Pair creation of bosons on a graph of six sites and seven bonds

The a are boson annihilation operators. Enclose the lowest eigenvalue E₀ of
  (a) H = 8a₁†a₁ + 8a₂†a₂ + 10a₃†a₃ + 10a₄†a₄ + 8a₅†a₅ + 8a₆†a₆ − (2a₁a₂ − 2a₁a₃ − 2a₂a₃ − a₃a₄ − 2a₄a₅ − 2a₄a₆ + 2a₅a₆ + h.c.)
  (b) H = 10a₁†a₁ + 10a₂†a₂ + 8a₃†a₃ + 8a₄†a₄ + 10a₅†a₅ + 10a₆†a₆ + (2a₁a₂ + 2a₁a₃ + 2a₂a₃ + a₃a₄ + 2a₄a₅ + 2a₄a₆ + 2a₅a₆ + h.c.)
  (c) H = 6a₁†a₁ + 6a₂†a₂ + 6a₃†a₃ + 6a₄†a₄ + 6a₅†a₅ + 6a₆†a₆ + (a₁a₂ + 2a₁a₃ + 2a₂a₃ + a₃a₄ + 2a₄a₅ + 2a₄a₆ + a₅a₆ + h.c.)

Bounds are rounded outwards (lower ones down, upper ones up). Percentages come from the rounded numbers as printed.

(a) Write |A|² for A†A, and share each pair term between the squares of its two sites:
  |7a₁ − a₂† + a₃†|² = 2 + 49a₁†a₁ + a₂†a₂ + a₃†a₃ − (7a₁a₂ − 7a₁a₃ + a₃†a₂ + h.c.)
  |−a₁† + 7a₂ + a₃†|² = 2 + a₁†a₁ + 49a₂†a₂ + a₃†a₃ − (7a₁a₂ + a₃†a₁ − 7a₂a₃ + h.c.)
  |2a₁† + 2a₂† + 18a₃ + a₄†|² = 9 + 4a₁†a₁ + 4a₂†a₂ + 324a₃†a₃ + a₄†a₄ + (4a₂†a₁ + 36a₁a₃ + 2a₄†a₁ + 36a₂a₃ + 2a₄†a₂ + 18a₃a₄ + h.c.)
  |a₃† + 18a₄ + 2a₅† + 2a₆†|² = 9 + a₃†a₃ + 324a₄†a₄ + 4a₅†a₅ + 4a₆†a₆ + (18a₃a₄ + 2a₅†a₃ + 2a₆†a₃ + 36a₄a₅ + 36a₄a₆ + 4a₆†a₅ + h.c.)
  |a₄† + 7a₅ − a₆†|² = 2 + a₄†a₄ + 49a₅†a₅ + a₆†a₆ + (7a₄a₅ − a₆†a₄ − 7a₅a₆ + h.c.)
  |a₄† − a₅† + 7a₆|² = 2 + a₄†a₄ + a₅†a₅ + 49a₆†a₆ − (a₅†a₄ − 7a₄a₆ + 7a₅a₆ + h.c.)
Subtracting these from H with weights 1/7, 1/7, 1/36, 1/36, 1/7, 1/7 leaves R, where
  252R = −414 + 188a₁†a₁ + 188a₂†a₂ + 173a₃†a₃ + 173a₄†a₄ + 188a₅†a₅ + 188a₆†a₆ − (28a₂†a₁ − 36a₃†a₁ + 14a₄†a₁ − 36a₃†a₂ + 14a₄†a₂ + 14a₅†a₃ + 14a₆†a₃ − 36a₅†a₄ − 36a₆†a₄ + 28a₆†a₅ + h.c.).
Its quadratic part is diagonally dominant, hence nonnegative, so E₀ ≥ −23/14 ≥ −1.6429.

For an upper bound, take (16 + 2a₁†a₂† − 2a₁†a₃† − 2a₂†a₃† − a₃†a₄† − 2a₄†a₅† − 2a₄†a₆† + 2a₅†a₆†)|0⟩. With amplitudes v₀ and vᵢⱼ, pair couplings g and frequencies ω, the energy is 2v₀Σ gᵢⱼvᵢⱼ + Σ (ωᵢ + ωⱼ)vᵢⱼ² over the squared norm. So ⟨H⟩ = [32·(−25) + 16·4 + 18·4 + 18·4 + 20 + 18·4 + 18·4 + 16·4]/281 = −364/281 ≤ −1.2953.

Hence −1.6429 ≤ E₀ ≤ −1.2953, a gap of 27% of the trial energy's depth below the vacuum (at 0). Numerically (uncertified) E₀ ≈ −1.5070, so the upper bound has 61% of the slack.

(b) Take
  |9a₁ + a₂† + a₃†|² = 2 + 81a₁†a₁ + a₂†a₂ + a₃†a₃ + (9a₁a₂ + 9a₁a₃ + a₃†a₂ + h.c.)
  |a₁† + 9a₂ + a₃†|² = 2 + a₁†a₁ + 81a₂†a₂ + a₃†a₃ + (9a₁a₂ + a₃†a₁ + 9a₂a₃ + h.c.)
  |2a₁† + 2a₂† + 14a₃ + a₄†|² = 9 + 4a₁†a₁ + 4a₂†a₂ + 196a₃†a₃ + a₄†a₄ + (4a₂†a₁ + 28a₁a₃ + 2a₄†a₁ + 28a₂a₃ + 2a₄†a₂ + 14a₃a₄ + h.c.)
  |a₃† + 14a₄ + 2a₅† + 2a₆†|² = 9 + a₃†a₃ + 196a₄†a₄ + 4a₅†a₅ + 4a₆†a₆ + (14a₃a₄ + 2a₅†a₃ + 2a₆†a₃ + 28a₄a₅ + 28a₄a₆ + 4a₆†a₅ + h.c.)
  |a₄† + 9a₅ + a₆†|² = 2 + a₄†a₄ + 81a₅†a₅ + a₆†a₆ + (9a₄a₅ + a₆†a₄ + 9a₅a₆ + h.c.)
  |a₄† + a₅† + 9a₆|² = 2 + a₄†a₄ + a₅†a₅ + 81a₆†a₆ + (a₅†a₄ + 9a₄a₆ + 9a₅a₆ + h.c.)
Subtracting these from H with weights 1/9, 1/9, 1/28, 1/28, 1/9, 1/9 leaves R, where
  252R = −386 + 188a₁†a₁ + 188a₂†a₂ + 187a₃†a₃ + 187a₄†a₄ + 188a₅†a₅ + 188a₆†a₆ − (36a₂†a₁ + 28a₃†a₁ + 18a₄†a₁ + 28a₃†a₂ + 18a₄†a₂ + 18a₅†a₃ + 18a₆†a₃ + 28a₅†a₄ + 28a₆†a₄ + 36a₆†a₅ + h.c.).
Its quadratic part is diagonally dominant, hence nonnegative, so E₀ ≥ −193/126 ≥ −1.5318.

For an upper bound, take (10 − a₁†a₂† − a₁†a₃† − a₂†a₃† − a₃†a₄† − a₄†a₅† − a₄†a₆† − a₅†a₆†)|0⟩. So ⟨H⟩ = [20·(−13) + 20 + 18 + 18 + 16 + 18 + 18 + 20]/107 = −132/107 ≤ −1.2336.

Hence −1.5318 ≤ E₀ ≤ −1.2336, a gap of 24% of the trial energy's depth below the vacuum (at 0). Numerically E₀ ≈ −1.4085, so the upper bound has 59% of the slack.

(c) Take
  |10a₁ + a₂† + 2a₃†|² = 5 + 100a₁†a₁ + a₂†a₂ + 4a₃†a₃ + (10a₁a₂ + 20a₁a₃ + 2a₃†a₂ + h.c.)
  |a₁† + 10a₂ + 2a₃†|² = 5 + a₁†a₁ + 100a₂†a₂ + 4a₃†a₃ + (10a₁a₂ + 2a₃†a₁ + 20a₂a₃ + h.c.)
  |2a₁† + 2a₂† + 10a₃ + a₄†|² = 9 + 4a₁†a₁ + 4a₂†a₂ + 100a₃†a₃ + a₄†a₄ + (4a₂†a₁ + 20a₁a₃ + 2a₄†a₁ + 20a₂a₃ + 2a₄†a₂ + 10a₃a₄ + h.c.)
  |a₃† + 10a₄ + 2a₅† + 2a₆†|² = 9 + a₃†a₃ + 100a₄†a₄ + 4a₅†a₅ + 4a₆†a₆ + (10a₃a₄ + 2a₅†a₃ + 2a₆†a₃ + 20a₄a₅ + 20a₄a₆ + 4a₆†a₅ + h.c.)
  |2a₄† + 10a₅ + a₆†|² = 5 + 4a₄†a₄ + 100a₅†a₅ + a₆†a₆ + (20a₄a₅ + 2a₆†a₄ + 10a₅a₆ + h.c.)
  |2a₄† + a₅† + 10a₆|² = 5 + 4a₄†a₄ + a₅†a₅ + 100a₆†a₆ + (2a₅†a₄ + 20a₄a₆ + 10a₅a₆ + h.c.)
Subtracting these from H with weights 1/20, 1/20, 1/20, 1/20, 1/20, 1/20 leaves R, where
  20R = −38 + 15a₁†a₁ + 15a₂†a₂ + 11a₃†a₃ + 11a₄†a₄ + 15a₅†a₅ + 15a₆†a₆ − (4a₂†a₁ + 2a₃†a₁ + 2a₄†a₁ + 2a₃†a₂ + 2a₄†a₂ + 2a₅†a₃ + 2a₆†a₃ + 2a₅†a₄ + 2a₆†a₄ + 4a₆†a₅ + h.c.).
Its quadratic part is diagonally dominant, hence nonnegative, so E₀ ≥ −19/10 = −1.9.

For an upper bound, take (13 − a₁†a₂† − 2a₁†a₃† − 2a₂†a₃† − a₃†a₄† − 2a₄†a₅† − 2a₄†a₆† − a₅†a₆†)|0⟩. So ⟨H⟩ = [26·(−19) + 12 + 12·4 + 12·4 + 12 + 12·4 + 12·4 + 12]/188 = −133/94 ≤ −1.4148.

Hence −1.9 ≤ E₀ ≤ −1.4148, a gap of 34% of the trial energy's depth below the vacuum (at 0). Numerically E₀ ≈ −1.7205, so the upper bound has 63% of the slack.